Entropy of multiple bonds with restricted valence on the square lattice

Each edge of the infinite square lattice has a bond order from 0 to 2, and the four orders at a vertex must sum to 2, 3 or 6. All such assignments have weight 1. Bound κ = lim Z^(1/N), where Z sums these weights on a rectangle of N vertices, with the outgoing edges free. The entropy per vertex is ln κ.

Bounds are rounded outwards (lower ones down, upper ones up), and the gaps between them come from the printed numbers.

Let λₙ and μₙ be the growth factors of Z per row on an open strip and on a cylinder, with rows of n vertices. Building Z column by column instead uses a matrix S that is symmetric, because the weights are mirror symmetric. Rayleigh's principle for S, with half of a strip as trial vector, gives κ^(n−m) ≥ λₙ/λₘ for even m < n, and tr Sⁿ gives κⁿ ≤ μₙ for even n (Calkin–Wilf).

Each growth factor is the top eigenvalue of a transfer matrix T, in which a row stands for the n edges that lead to the next. Rows equivalent under spatial symmetry form one class. Entry (i, j) sums the weights of all rows of class j that can follow one of class i. Rows that are forbidden, or that nothing can follow, are left out.

With no vertices a row is one free edge, so λ₀ = 3.
Strip of 1, on 0, 1, 2: T = [5 5 4; 5 4 3; 4 3 3] has the characteristic factor x³ − 12x² − 3x + 4, so λ₁ ≈ 12.219.
Strip of 2, on 00, 01, 02, 11, 12, 22: T = [9 16 12 9 14 6; 8 15 12 7 11 4; 6 12 11 5 9 4; 9 14 10 6 8 3; 7 11 9 4 7 3; 6 8 8 3 6 3] maps (42, 37, 30, 33, 27, 22) to (2137, 1867, 1522, 1676, 1358, 1115), so 1358/27 ≤ λ₂ ≤ 2137/42. Numerically, λ₂ ≈ 50.617.
Cylinder of 2, joined both ways round, on 00, 01, 02, 11, 12, 22: T = [5 6 0 5 4 4; 3 5 4 2 4 1; 0 4 7 0 4 0; 5 4 0 4 2 3; 2 4 4 1 3 0; 4 2 0 3 0 3] maps (4, 3, 2, 3, 2, 2) to (69, 51, 34, 54, 37, 37), so 51/3 ≤ μ₂ ≤ 37/2. Numerically, μ₂ ≈ 17.513.
Strip of 3, on 000, 001, 002, 010, 011, 012, 020, 021, 022, 101, 102, 111, 112, 121, 122, 202, 212, 222: T = [16 30 22 12 30 24 9 20 18 12 18 16 24 13 22 7 9 9; 15 23 18 15 28 20 10 22 17 9 15 12 18 11 16 6 7 6; 11 18 16 12 20 17 9 17 15 8 14 9 16 7 13 6 7 6; 12 30 24 9 20 18 9 16 12 16 24 13 22 8 14 9 9 6; 15 28 20 10 22 17 8 14 12 12 18 11 16 7 11 7 6 4; 12 20 17 9 17 15 6 12 11 9 16 7 13 5 9 7 6 4; 9 20 18 9 16 12 8 18 14 13 22 8 14 8 12 9 6 5; 10 22 17 8 14 12 9 15 11 11 16 7 11 6 10 6 4 4; 9 17 15 6 12 11 7 11 10 7 13 5 9 5 9 6 4 4; 12 18 16 16 24 18 13 22 14 7 12 9 14 9 12 5 5 4; 9 15 14 12 18 16 11 16 13 6 11 7 12 6 10 5 5 4; 16 24 18 13 22 14 8 14 10 9 14 9 12 6 8 5 4 3; 12 18 16 11 16 13 7 11 9 7 12 6 10 4 7 5 4 3; 13 22 14 8 14 10 8 12 10 9 12 6 8 5 8 4 3 3; 11 16 13 7 11 9 6 10 9 6 10 4 7 4 7 4 3 3; 7 12 12 9 14 14 9 12 12 5 10 5 10 4 8 5 5 4; 9 14 14 9 12 12 6 8 8 5 10 4 8 3 6 5 4 3; 9 12 12 6 8 8 5 8 8 4 8 3 6 3 6 4 3 3] maps (58, 51, 41, 51, 46, 37, 41, 37, 30, 44, 36, 41, 33, 33, 27, 29, 27, 22) to (12180, 10620, 8651, 10681, 9611, 7778, 8608, 7697, 6319, 9183, 7505, 8627, 6968, 6926, 5672, 6135, 5635, 4646), so 7697/37 ≤ λ₃ ≤ 6135/29. Numerically, λ₃ ≈ 209.57.
Cylinder of 3, on 000, 001, 002, 011, 012, 022, 111, 112, 122, 222: T = [4 12 15 12 24 3 4 15 9 5; 4 13 11 12 18 7 5 10 9 2; 5 11 4 11 14 11 4 6 8 1; 4 12 11 11 18 5 3 9 5 2; 4 9 7 9 15 7 2 6 5 1; 1 7 11 5 14 3 1 6 3 2; 4 15 12 9 12 3 5 6 6 1; 5 10 6 9 12 6 2 5 3 1; 3 9 8 5 10 3 2 3 4 1; 5 6 3 6 6 6 1 3 3 1] maps (45, 40, 33, 36, 29, 23, 34, 27, 22, 18) to (3181, 2852, 2344, 2547, 2049, 1641, 2399, 1920, 1553, 1291), so 2399/34 ≤ μ₃ ≤ 1291/18. Numerically, μ₃ ≈ 70.928.

Each eigenvalue lies between a Rayleigh quotient and the largest ratio (Tv)ᵢ/vᵢ of a positive vector (Collatz–Wielandt), and what follows uses those enclosures unrounded, or the exact values. The table takes the best m, and gives the least gap so far in ln κ over the entropy, Δ ≈ 1.42 per vertex.
n | m | κ ≥ | κ ≤ | gap/Δ | time
1 | 0 | 4.0729 | – | – | <0.01 s
2 | 0 | 4.1076 | 4.1849 | 1.3% | <0.01 s
3 | 2 | 4.1402 | – | 0.76% | <0.01 s
4 | 2 | 4.14041 | 4.14079 | 0.0065% | <0.01 s
5 | 4 | 4.14060 | – | 0.0032% | <0.01 s
6 | 4 | 4.1406109 | 4.1406136 | 4.6×10⁻⁵% | 0.01 s
7 | 6 | 4.1406122 | – | 2.4×10⁻⁵% | 0.01 s
8 | 6 | 4.140612257 | 4.140612280 | 3.9×10⁻⁷% | 0.1 s

Parity matters here: λ₂/λ₁ = 4.1426 exceeds κ and μ₃^(1/3) = 4.1394 is below κ. The trial vector may also weight the states 0, 1, 2 along each side of the strip: (10, 9, 7) lifts √(λ₂/λ₀) from 4.10760 to 4.13985, and (10, 9, 7) lifts √(λ₄/λ₂) from 4.1404171 to 4.1406096.

Altogether 1.4208436650 ≤ ln κ ≤ 1.4208436707. With activities exp(∓0.0002/2) for state 2, μ₈ gives κ ≤ 4.140424915 and κ ≤ 4.140799670. By convexity, with κ ≥ 4.140612257, its share ρ of the edges obeys 0.226230 ≤ ρ ≤ 0.226306.